Moment hierarchy for the spin-1/2 XY model on the bilayer Lieb lattice, J = (1, 1, 1)

Spins 1/2 with Pauli matrices X, Y, Z sit on the infinite bilayer Lieb lattice. Its 2D cell has six sites (A1, A2, B1 to B4), and B1(0,1) is B1 shifted by (0,1) cells. Each cell's eleven bonds form three symmetry classes:
class 1, J₁ = 1: A1–B1, A1–B1(0,1), A1–B3, A1–B3(−1,0), A2–B2, A2–B2(0,1), A2–B4, A2–B4(−1,0) (in a layer, making separate nets)
class 2, J₂ = 1: A1–A2 (rungs, making dimers)
class 3, J₃ = 1: B1–B2, B3–B4 (rungs, making dimers)
H = Σ J (XᵢXⱼ + YᵢYⱼ) counts each bond once. Bound the ground-state energy per site, e.

Bounds and proved ranges are rounded outwards (lower ends down, upper ends up). Gaps and percentages come from the printed numbers.

Let t₁, t₂, t₃ be the means of ⟨XX + YY⟩ over each class. Then e = (4/3)t₁ + (1/6)t₂ + (1/3)t₃. Averaged over spin rotations about z, a bond has ⟨XX⟩ = ⟨YY⟩ = t/2. Squares give a first bound. Products are symmetrized, so that anticommuting strings cancel, and a string outside H is bounded by ±1.
Call A1 site 0 and B1, B3, B1(0,1), B3(−1,0), A2 sites 1 to 5, with T₁ = X₀X₁+X₀X₂+X₀X₃+X₀X₄+Y₀Y₁+Y₀Y₂+Y₀Y₃+Y₀Y₄ and T₂ = X₀X₅+Y₀Y₅. For V = 7.4 + T₁ + 0.7 T₂,
  0 ≤ V² = 54.76 + 14.8 T₁ + 10.36 T₂ + T₁² + 1.4 T₁T₂ + 0.49 T₂².
On average T₁ = 4t₁, T₂ = t₂, T₁² ≤ 40, T₁T₂ ≤ 8 and T₂² ≤ 4, so 59.2 t₁ + 10.36 t₂ ≥ −107.92.
Call B1 site 0 and A1, A1(0,−1), B2 sites 1 to 3, with T₁ = X₀X₁+X₀X₂+Y₀Y₁+Y₀Y₂ and T₂ = X₀X₃+Y₀Y₃. For V = 3.8 + 0.6 T₁ + T₂,
  0 ≤ V² = 14.44 + 4.56 T₁ + 7.6 T₂ + 0.36 T₁² + 1.2 T₁T₂ + T₂².
On average T₁ = 2t₁, T₂ = t₃, T₁² ≤ 12, T₁T₂ ≤ 4 and T₂² ≤ 4, so 9.12 t₁ + 7.6 t₃ ≥ −27.56.
Multiplying by 0.01577 and 0.04386 and adding gives e ≥ −2.91068 + R, with the remainder R = −0.00026 t₁ + 0.00329 t₂ − 0.000003 t₃ (rounded away from zero). Since t₁ ≤ 2, t₂ ≥ −2 and t₃ ≤ 2, R ≥ −0.00711. So e ≥ −2.9178.

Any state bounds e from above. These repeat a unit along the given cell vectors, perhaps with commuting or disjoint gates on top, so that interval arithmetic can evaluate them on the infinite lattice.
optimized unit | repeated by | e ≤
six unentangled spins | (1,0) (0,1) | −1.8333
six spins with 11 commuting gates exp(−iθSᶻSᶻ), one a bond, in local axes | (1,0) (0,1) | −1.9879
one 12-site cluster | (1,1) (1,−1) | −1.9660
one 12-site cluster joined by two 4-site gates | (1,1) (1,−1) | −2.0095

The matrix ⟨P†Q⟩ over any list of operators is positive semidefinite in every state. A ground state averaged over symmetries keeps its energy, so entries can be equated under translations and 16 point operations, and many vanish or coincide by spin symmetries and time reversal. Optimizing over the remaining entries, or moments, is a semidefinite program, whose dual certificate is verified in interval arithmetic. Lists are centred on A1 and B1, with 1 included, and reach is the sum of an operator's sites' distances from the centre, in bonds. For example, with A1, B1, A2, B3 as sites 0 to 3, the matrix's real part includes
P \ Q | X₀ | X₁ | X₂ | iZ₀Y₂ | iZ₀Y₃
X₀ | 1 | (1/2)t₁ | (1/2)t₂ | (1/2)t₂ | (1/2)t₁
X₁ | (1/2)t₁ | 1 | ⟨X₁X₂⟩ | 0 | 0
X₂ | (1/2)t₂ | ⟨X₁X₂⟩ | 1 | −⟨Z₀Z₂⟩ | 0
iZ₀Y₂ | (1/2)t₂ | 0 | −⟨Z₀Z₂⟩ | 1 | ⟨X₁X₂⟩
iZ₀Y₃ | (1/2)t₁ | 0 | 0 | ⟨X₁X₂⟩ | 1

rung | operators added (how many at each centre) | moments | e ≥ | relative gap to −2.0095 | uncertified t₁, t₂, t₃ | seconds
1 | X, Y, Z to reach 1 (18+12); H's own bond strings to reach 1 (10+6) | 14 | −2.5928 | 29% | −1.41, −1.41, −1.41 | <0.1
2 | X, Y, Z to reach 3 (90+72); H's own bond strings to reach 5 (74+62) | 223 | −2.5928 | 29% | −1.41, −1.41, −1.41 | 0.1
3 | other Pauli strings on bonds to reach 3 (119+91) | 445 | −2.1080 | 4.9% | −1.13, −1.06, −1.29 | 0.3
4 | products of spins two steps apart to reach 2 (162+99) | 1069 | −2.0831 | 3.7% | −1.11, −1.06, −1.28 | 1
5 | three-spin products to reach 2 (270+81) | 1217 | −2.0746 | 3.2% | −1.10, −1.07, −1.28 | 2
6 | X, Y, Z to reach 5 (234+216); H's own bond strings to reach 7 (146+122); other Pauli strings on bonds to reach 5 (259+217); three-spin products to reach 3 (594+351) | 4280 | −2.0486 | 1.9% | −1.09, −1.07, −1.27 | 25
Three-spin products live on connected triples.

Starting from rung 5's −2.0746, each group of operators is either dropped or extended by one shell, and the extensions' gains were used to choose rung 6:
operators | e ≥ if dropped | next reach (how many) | moments | e ≥ if extended
X, Y, Z | −2.0941 | 4 (150+138) | 1804 | −2.0634
H's own bond strings | −2.0751 | 7 (146+122) | 1612 | −2.0742
other Pauli strings on bonds | −2.0850 | 5 (259+217) | 1956 | −2.0628
products of spins two steps apart | −2.0889 | 4 (432+378) | 3052 | −2.0595
three-spin products | −2.0831 | 3 (594+351) | 1596 | −2.0697
Dropping X, Y, Z costs most, 0.0195 or 30% of that rung's gap. Of the extensions that were run, that of products of spins two steps apart gains most, 0.0151 or 23% of that rung's gap.

Rung 6 raises the −2.9178 worked out above to −2.0486, with a separate certificate that isn't printed. So −2.0486 ≤ e ≤ −2.0095, which is 0.1762 to 0.2153 below the unentangled state's −1.8333. Quantum Monte Carlo on 864 sites at temperature 1/10 gives an uncertified −2.0226 ± 0.0004, 66% of the way from the lower bound to the upper. Minimizing and maximizing a mean under rung 5 and e ≤ −2.0095 bounds it too.
symmetry-averaged mean | rung 6, uncertified | best trial state | proved range
t₁ | −1.086 | −1.071 | −1.160 to −0.960
t₂ | −1.072 | −1.047 | −1.392 to −0.677
t₃ | −1.267 | −1.223 | −1.546 to −0.949
XX on A1–B2 (2 steps) | 0.473 | not run | 0.378 to 0.540
XX on A1–A1(1,0) (2 steps) | 0.437 | not run | 0.290 to 0.543
XX on A1–B1(1,0) (3 steps) | −0.429 | not run | −0.547 to −0.214
XX on A1–A2(1,0) (3 steps) | −0.428 | not run | not run
XX on A1–B2(1,0) (4 steps) | 0.425 | not run | not run

At other values of J₂, rung 5 and a state with commuting gates, its repeating unit and angles chosen afresh for each row, give these bounds, beside the rung's uncertified means:
J₂ | e ≥ | e ≤ | relative gap | t₁ | t₂ | t₃ | XX on A1–B2
0.25 | −1.9494 | −1.8673 | 4.4% | −1.12 | −0.93 | −1.24 | 0.47
0.5 | −1.9893 | −1.9060 | 4.4% | −1.12 | −0.98 | −1.26 | 0.47
0.75 | −2.0310 | −1.9462 | 4.4% | −1.11 | −1.02 | −1.27 | 0.48
1.25 | −2.1198 | −2.0311 | 4.4% | −1.09 | −1.11 | −1.29 | 0.48
1.5 | −2.1667 | −2.0758 | 4.4% | −1.09 | −1.14 | −1.30 | 0.48
2 | −2.2648 | −2.1695 | 4.4% | −1.07 | −1.21 | −1.32 | 0.48